A donor in a prolate valley and a magnetic field

The masses along x, y and z are 1, 1 and 5. In effective atomic units H = ½(p_x + A_x)² + ½(p_y + A_y)² + 0.1p_z² − 1/r, with A = 1.5(−y, x, 0) for a field B = 3. Enclose E, the lowest level with L_z = m = −2 and even parity under z → −z, in the 3D continuum.

Bounds are rounded outwards (lower ones down, upper ones up), and each ε up to which W ≥ 0 is proved is rounded down. Gaps and percentages come from the printed numbers.

Without the attraction the spectrum starts at E₀ = 1.5, the lowest Landau level.

Lowering every inverse mass to 0.2 and dropping the harmonic term leaves a Coulomb level with n = 3, so E ≥ −1/(2·0.2·3²) − 3 ≥ −3.2778. The kinetic energy contains 0.1(p_x² + p_y² + p_z²) and 0.4(p_x² + p_y²). Each can take part of the charge, as a Coulomb problem in 3 and 2 dimensions with n ≥ 3 and 5/2. Shares in the ratio 1.8 : 5 give E ≥ −1/13.6 − 3 ≥ −3.0736. From above, the trial function r² e^(−λr) with nℓ = 3d has ⟨H⟩ = (31/70)λ² − (1/3)λ − 3 + 13.5/λ², and λ = 2.4 gives E ≤ 1.0947.

To prove E ≥ ε, show that H − ε has no negative eigenvalue. For a share t of the kinetic energy, write H − ε = [t(p² + λ²)/2 − 1/r] + W. The bracket is diagonal in the Sturmians, which are Coulomb functions with the common exponent λ and ⟨1/r⟩ = 1. Its entries are tλn − 1, with n = radial nodes + ℓ + 1, so only the first few are negative. W is a sum of squares ‖Xψ‖². Projecting each Xψ on a few Sturmians can only lower it, and leaves a finite matrix (Bazley–Fox).

Take t = 0.2, λ = 0.82 and ε = 0.5327, so that W = 0.4|p_x − ip_y − 1.5i(x − iy)|² + 0.225(x² + y²) + 0.00006 in this sector, where |X|² means X†X. Drop the last term, which is positive. Let c₁ to c₈ be ψ's coefficients on (nℓ) = 3d, 4d, 5d, 5g, 6d, 6g, 7d, 7g. The bracket is nonnegative on all others, and on these it gives
  −0.508c₁² − 0.344c₂² − 0.18c₃² − 0.18c₄² − 0.016c₅² − 0.016c₆² + 0.148c₇² + 0.148c₈².
Projected on n ≤ 5, the term in |p_x − ip_y − 1.5i(x − iy)|² adds
  46.412(c₁ − 1.4290c₂ + 0.85597c₃ − 0.39533c₄ − 0.20900c₅ + 0.13380c₆ + 0.012640c₇ − 0.0073652c₈)²
  + 64.822(c₂ − 1.8333c₃ + 0.17706c₄ + 1.1767c₅ − 0.43491c₆ − 0.25424c₇ + 0.14814c₈)².
The term in x² + y² adds
  14.691(c₁ − (√6/2)c₂ + (√21/7)c₃ − (5√7/42)c₄ − (√14/28)c₅ + (√70/84)c₆)²
  + 22.036(c₂ − (3√14/7)c₃ + (5√42/189)c₄ + (3√21/14)c₅ − 0.35241c₆ − (√21/21)c₇ + 0.12715c₈)²
  + 12.732(c₃ − (31√6/52)c₅ + (3√6/13)c₇)²
  + 14.736(c₄ − (7√10/26)c₆ + (2√55/65)c₈)²
  + 2.9664(c₅ − (2/3)c₇)²
  + 9.4956(c₆ − (√22/11)c₈)².
The sum has the diagonal 60.6, 203, 327, 25.9, 143, 36.1, 10.8, 4.42. Eliminating c₈ down to c₁ gives the pivots 4.42, 8.67, 2.88, 13.3, 5.20, 8.16, 5.20, 0.093. With no negative pivots, E ≥ 0.5327.

Now every square is projected on n ≤ N + 1. The upper bound is Rayleigh–Ritz's on n ≤ N, with its own λ, and both are checked in interval arithmetic.
N | functions | λ | t | lower | upper | gap/binding | seconds, given λ
3 | 1 | 3 | 0.077 | 0.799 | 1.10 | 0.44 | 0.05
4 | 2 | 3.5 | 0.064 | 0.8166 | 0.907 | 0.13 | 0.05
5 | 4 | 3 | 0.075 | 0.8195 | 0.845 | 0.038 | 0.05
7 | 9 | 4 | 0.054 | 0.82089 | 0.8228 | 0.0028 | 0.05
9 | 16 | 4 | 0.054 | 0.820967 | 0.82113 | 2.4e-4 | 0.06
12 | 30 | 5 | 0.039 | 0.82097529 | 0.8209810 | 8.4e-6 | 0.06
16 | 56 | 5 | 0.039 | 0.820975586 | 0.820975638 | 7.7e-8 | 0.08
The binding energy obeys 0.679024362 ≤ E₀ − E ≤ 0.679024414, and relative gaps use its lower end. The earlier lower bounds fall short of the best upper one by 604% (heaviest mass), 574% (split charge) and 42% (the worked projection).

At N = 9 and ε = 0.820967, W = 0.473|p_x − ip_y − 1.5i(x − iy)|² + 0.06075(x² + y²) + 0.073p_z² + 0.004033. Without the term in |p_x − ip_y − 1.5i(x − iy)|², the bound is 0.46; without x² + y², the bound is 0.70; without p_z², the bound is 0.755.

Keeping only the lowest angular momenta (up to max ℓ + 1 in the projections), at N = 9 and the same λ, with t searched afresh:
max ℓ | its weight in ψ at N = 16 (uncertified) | lower | upper
2 | 0.9903 | 0.8185 | 0.8255
4 | 0.0088 | 0.82075 | 0.82195
6 | 8.0e-4 | 0.820959 | 0.82117

At N = 9 and λ = 4, a small t leaves more Sturmians with tλn < 1, and a large t makes W ≥ 0 fail sooner:
t | 1/(tλ) | W ≥ 0 is proved up to ε = | lower
0.005 | 50.0 | 1.4375 | none found
0.01 | 25.0 | 1.3750 | none found
0.03 | 8.33 | 1.1250 | 0.820962
0.054 | 4.63 | 0.8250 | 0.820967
0.1 | 2.50 | 0.2500 | 0.249

The best Ritz function's moments (uncertified), with the first trial's in brackets, are ⟨1/r⟩ ≈ 0.754 (0.800), ⟨x² + y²⟩ ≈ 1.87 (2.08), ⟨z²⟩ ≈ 0.422 (0.347), ⟨p_x² + p_y²⟩ ≈ 4.83 (4.94) and ⟨p_z²⟩ ≈ 0.610 (0.823).

Other levels, bounded the same way:
sector | level | lower | upper | level − E ≥ | ≤
m = 0, even in z | 1 | −0.13583 | −0.13574 | −0.95681 | −0.95671
m = 0, odd in z | 1 | 0.75664 | 0.75666 | −0.06434 | −0.06431
m = −1, even in z | 1 | 0.61505 | 0.61506 | −0.20593 | −0.20591

Varying B:
B | E₀ | binding at least | at most
0.9 | 0.45 | 0.39742 | 0.39743
2.1 | 1.05 | 0.57929 | 0.57930
3 | 1.5 | 0.67902 | 0.67903
4.2 | 2.1 | 0.78858 | 0.78860